Free energy of the spin-½ anisotropic XY antiferromagnet in a field on the triangular lattice at T = 8

The infinite triangular lattice has a site at each integer (x,y). Bonds join sites that differ by (1,0), (0,1) or (1,−1). Each site has Pauli matrices X, Y, Z, and H is the sum of 2 XᵢXⱼ + YᵢYⱼ over bonds and −3 Zᵢ over sites. Bound f = −T ln tr e^(−H/T) per site.

Bounds are rounded outwards (lower ones down, upper ones up). Gaps and their scale Δ come from the printed numbers, and Δ is rounded up.

Cover the lattice with copies of a tile of N sites. The product of their Gibbs states gives Nf ≤ −T ln tr e^(−H_tile/T) + ⟨cut bonds⟩ (Gibbs–Bogoliubov). For a lower bound, put bonds related by H's symmetries in one class, and divide each coupling in the tile by the share of its class that the tiles keep. H is then the mean of that tiling's symmetric images, and as f is concave in H, Nf is at least the scaled tile's free energy.

The tile 1 = (0,−1), 2 = (0,0), repeated by (1,0) and (0,2), has these levels.
even number of ↓: on ↑↑, ↓↓, [−6, 1; 1, 6] gives −√37, √37
odd number of ↓: on ↑↓, ↓↑, [0, 3; 3, 0] gives −3, 3
The trace is e^(0.76035) + e^(3/8) + e^(−3/8) + e^(−0.7603) ≈ 4.7488, and the cut bonds average zero, so f ≤ −6.2315. Scaling 1–2 by 6 makes the trace e^(9/4) + e^(1.0607) + e^(−1.061) + e^(−9/4) ≈ 12.82764, so f ≥ −10.2065.

The tile 1 = (0,0), 2 = (1,0), 3 = (0,1), repeated by (3,0) and (1,1), has these levels.
even number of ↓: on ↑↑↑, ↑↓↓, ↓↑↓, ↓↓↑, [−9, 1, 1, 1; 1, 3, 3, 3; 1, 3, 3, 3; 1, 3, 3, 3] gives −2√21, 0 (×2), 2√21
odd number of ↓: on ↑↑↓, ↑↓↑, ↓↑↑, ↓↓↓, [−3, 3, 3, 1; 3, −3, 3, 1; 3, 3, −3, 1; 1, 1, 1, 9] gives −6 (×2), 6 − 2√3, 6 + 2√3
The trace is e^(1.14564) + 2e^(3/4) + 2 + e^(−0.31699) + e^(−1.1456) + e^(−1.1830) ≈ 10.7312, so f ≤ −6.3284. Scaling 1–2, 1–3, 2–3 by 3 makes the trace 2e^(3/2) + e^(1.2343) + 2e^(3/4) + e^(−3/4) + e^(−9/4) + e^(−2.734) ≈ 17.276, so f ≥ −7.5982.

The tile 1 = (0,−1), 2 = (1,−1), 3 = (−1,0), 4 = (0,0), repeated by (2,0) and (0,2), has these levels.
even number of ↓: −12.325, −7.040, −3 (×2), −0.004, 3, 9.022, 13.347
odd number of ↓: the characteristic polynomial has the factor E⁴ − 6E³ − 144E² + 414E − 137, and the levels are −10.866, −9, −√37, 0.383, 2.328, 3, √37, 14.155
With them unrounded, the trace is e^(1.54) + e^(1.36) + e^(9/8) + e^(0.88) + e^(0.76) + … ≈ 24.323, so f ≤ −6.3828. Scaling 1–2, 1–3, 1–4, 2–4, 3–4 by 12/5 makes the trace e^(2.27) + e^(2.23) + e^(1.65) + e^(1.53) + 2e^(9/10) + … ≈ 41.364, so f ≥ −7.4449.

These are the bounds from the most compact tiles found, with times that leave out that search.
N | bonds kept | f ≥ | f ≤ | time
2 | 1 of 6 | −10.2065 | −6.2315 | <0.01 s
3 | 3 of 9 | −7.5982 | −6.3284 | <0.01 s
4 | 5 of 12 | −7.4449 | −6.3828 | <0.01 s
5 | 7 of 15 | −7.3122 | −6.4143 | <0.01 s
6 | 9 of 18 | −7.2499 | −6.4354 | 0.01 s
7 | 12 of 21 | −7.1256 | −6.4779 | 0.02 s
8 | 14 of 24 | −7.1040 | −6.4852 | 0.03 s
9 | 16 of 27 | −7.0888 | −6.4910 | 0.1 s
10 | 19 of 30 | −7.0367 | −6.5153 | 0.4 s

Now order the sites by y, then x. Give each a shield, a few earlier sites, and let h be its bonds to earlier sites plus its field. By strong subadditivity, f is at least the mean over sites of ⟨h⟩ − T[S(site and shield) − S(shield)]. Each term alone is at least −T ln λmax(R), where R is e^(−h/T) traced over the site.
(0,0) has the earlier neighbours (−1,0), (1,−1), (0,−1), and R has eigenvalues 2.215 (×2), 2.231 (×2), 2.297, 2.335, 2.803, 2.810. Its shield then grows by (2,−1), (3,−1).
So −8 ln(2.810) gives f ≥ −8.27. The Markov entropy decomposition instead minimizes that mean over density matrices that agree wherever their images under H's symmetries overlap, with shields grown to k sites. Its gap to the best tiling's f ≤ −6.5153 is given relative to Δ = 1.21, the most that the best lower bound lets f lie below −T ln 2.
k | unknown averages | f ≥ | gap/Δ | time
3 | 27 | −6.9101 | 33% | 0.05 s
4 | 198 | −6.7638 | 21% | 0.3 s
5 | 904 | −6.7520 | 20% | 5 s

These are some uncertified averages in the density matrices that attain those bounds, with a dash where none of them holds the sites.
average | k = 3 | k = 4 | k = 5
⟨XX⟩ on (0,0), (1,0) | −0.196 | −0.164 | −0.160
⟨YY⟩ on (0,0), (1,0) | −0.078 | −0.075 | −0.075
⟨Z⟩ on (0,0) | 0.302 | 0.309 | 0.310
⟨XX⟩ on (0,0), (2,−1) | 0.791 | 0.191 | 0.149
⟨XX⟩ on (−1,0), (2,−1) | – | −0.321 | −0.007
⟨XX⟩ on (0,−1), (2,−1) | – | −0.345 | −0.408

For comparison, the high-temperature series −T ln 2 − 12T⁻¹ + 18T⁻² + 43T⁻³ is no bound. It is set beside the bounds on f here.
T | k = 4 ≥ | tiles ≤ | series
32 | −22.541 | −22.459 | −22.537
16 | −11.776 | −11.625 | −11.760
8 | −6.764 | −6.515 | −6.680
4 | −4.677 | −4.339 | −3.976
2 | −3.929 | −3.545 | 2.489